The electric field gradient at N5 in the indole radical cation from density matrices under an energy cap

The indole radical cation, C₈H₇N⁺, has the SMILES c1ccc2[nH]ccc2c1 when neutral, whose order numbers its heavy atoms. It is held planar, with these (y, z) in Å: C1 (−0.73, −2.10), C2 (0.67, −2.10), C3 (1.41, −0.88), C4 (0.69, 0.29), N5 (1.13, 1.63), C6 (0.07, 2.45), C7 (−1.12, 1.67), C8 (−0.73, 0.32), C9 (−1.45, −0.90). Hydrogens lie on the outer bisectors, with C–H = 1.09 Å and N–H = 1.01 Å. Ĥ is the Coulomb Hamiltonian of 7 of its 9 valence π electrons (54 electrons in all are frozen) in 7 orbitals: π₂² π₃² π₄² π₅¹ of Hartree–Fock (ROHF) in 6-31G, and the lowest 3 of the 4 virtual π combinations closest to the STO-3G space. Its rounded integrals define a finite-basis problem, not the continuum one. Energies are in mEh, with totals counted from E(ROHF) = −361.086 Eh. The spin-averaged Fock levels are π₂ −646 (19% on N5), π₃ −554, π₄ −499 (32% on C1), π₅ −354 (34% on C7), π₆ 10 (26% on C6), π₇ 78 (31% each on C1 and C4) and π₈ 127 (28% on C7). Percentages are uncertified weights of orbitals on atoms and, below, of vectors in excitations i → a of the ROHF determinant (only the largest are listed).

ψ is the lowest of 784 ²A″ states (in Cs), and A is the electric field gradient at N5, Σq(3x² − r²)/r⁵ over all other charges q, about that nucleus (in a.u.). Operators are projected on these states. Enclose ⟨A⟩ in ψ by semidefinite programs over the 665 elements of the spin-averaged one- and two-electron density matrices, given the electron number N, the spin S and an upper bound U on the energy. Only the mean of S² is imposed, which is weaker than working in the state of largest S_z. Bounds are rounded outwards. Widths are taken from the printed bounds; other table entries, intermediate steps and diagnostics use unrounded values.

The one-electron matrix of A has the rounded eigenvalues −1.505, 0.002, 0.003, 0.006, 0.008, 0.01, 0.019, and the nuclei and frozen electrons add 0.762. Filling the unrounded ones from either end with 4 up spins and 3 down spins gives A₋ = −2.24 ≤ A ≤ A₊ = 0.85. Shell by shell, ROHF gives 0.7618 (nuclei and frozen electrons) − 2×0.3971 (π₂) − 2×0.0709 (π₃) − 2×0.1420 (π₄) − 0.1851 (π₅) ≈ −0.643. Every state has ⟨O†O⟩ ≥ 0 for O ~ aa (D), a†a† (Q) and a†a (G), and ⟨O†O + OO†⟩ ≥ 0 for aaa (T1). For O ~ a†a that keep its spin and spatial symmetry, the eigenstate ψ also obeys 21 Brillouin equations ⟨[Ĥ, O]⟩ = 0 (B) and, being the lowest, stability, ⟨[O†, [Ĥ, O]]⟩ ≥ 0 (St). So ⟨A⟩ lies between the extremes of A over all density matrices that pass these tests and have ⟨Ĥ⟩ ≤ U; no gap is needed. With U = −51.25, from full CI, verified dual solutions give these intervals, whose widths are in units of 0.0262, the distance from ROHF's −0.6433 to the uncertified true −0.6171:
conditions | largest block | seconds | energy ≥ | ⟨A⟩ | width
D and occupations ≤ 2 | 28 | 0.61 | −1375 | [−2.24, 0.84] | 120
DQ | 28 | 0.66 | −327 | [−1.87, 0.59] | 94
DQG | 49 | 1.3 | −81 | [−1.21, −0.04] | 45
DQG + B | 49 | 1.2 | −81 | [−0.94, −0.29] | 25
DQG + T1 | 112 | 3.1 | −61.1 | [−0.97, −0.25] | 27
DQG + T1 + B | 112 | 2.8 | −61.1 | [−0.80, −0.42] | 15

B removes 44% of the DQG width. It cannot raise the energy bound, since the relaxed set is closed under orbital rotations. T1 takes the distance from that bound to U from 29.75 to 9.85, for which a square-root law predicts a width of 1.17×√(9.85/29.75) ≈ 0.67; it is 0.72. Keeping occupations between 0 and 2, DQG + B gives [−1.03, −0.23] without D, [−1.00, −0.24] without Q and [−1.64, 0.29] without G.

On states of this N and S, with the squares O†O sorted by O's spin, the DQG certificates read, with rounded multipliers, A + 1.21 ⪰ 0.00932(U − Ĥ) + squares, whose mean in ψ includes 36% from singlet G, 22% from triplet G and 19% from singlet D; and −0.04 − A ⪰ 0.00941(U − Ĥ) + squares, whose mean in ψ includes 34% from singlet G, 23% from triplet G and 21% from singlet D. DQG's extreme one-electron density matrices (uncertified) differ most in:
element | of A | at the minimum | in ψ | at the maximum
π₄–π₅ | 0.173 | −0.166 | 0.025 | 0.256
π₃–π₅ | 0.121 | −0.201 | −0.078 | 0.054
π₂–π₆ | 0.32 | −0.133 | 0.001 | 0.108
π₂–π₅ | 0.282 | −0.052 | 0.015 | 0.167
The minimum has |⟨[Ĥ, O]⟩| = 120 for the rotation of π₂ into π₆, and a violated doublet T1 condition, led by a(π₅) a(π₅) a(π₆). The maximum has |⟨[Ĥ, O]⟩| = 120 for the rotation of π₂ into π₆, and a violated doublet T1 condition, led by a(π₂) a(π₂) a(π₇).

Looser caps give these intervals, beside the extremes over genuine states under the same cap:
cap U | all ²A″ states (uncertified) | DQG | DQG + B | DQG + B + St
none | – | [−2.24, 0.85] | [−2.21, 0.83] | [−1.80, 0.60]
0 (ROHF) | [−1.40, 0.17] | [−1.55, 0.29] | [−1.12, −0.09] | [−1.12, −0.09]
−48.4 (CISD) | [−0.82, −0.42] | [−1.23, −0.02] | [−0.95, −0.28] | [−0.95, −0.28]
−51.25 (full CI) | [−0.629, −0.606] | [−1.21, −0.04] | [−0.94, −0.29] | [−0.94, −0.29]

Under the ROHF cap, DQG + B gives a narrower interval than perfect knowledge of which density matrices belong to states would. With no cap, B and St leave 78% of DQG's interval, and B alone 98%. Every interval contains the ROHF value, −0.643, so the direction of the correlation shift is not decided. ⟨A⟩ is negative, as DQG is the first to prove.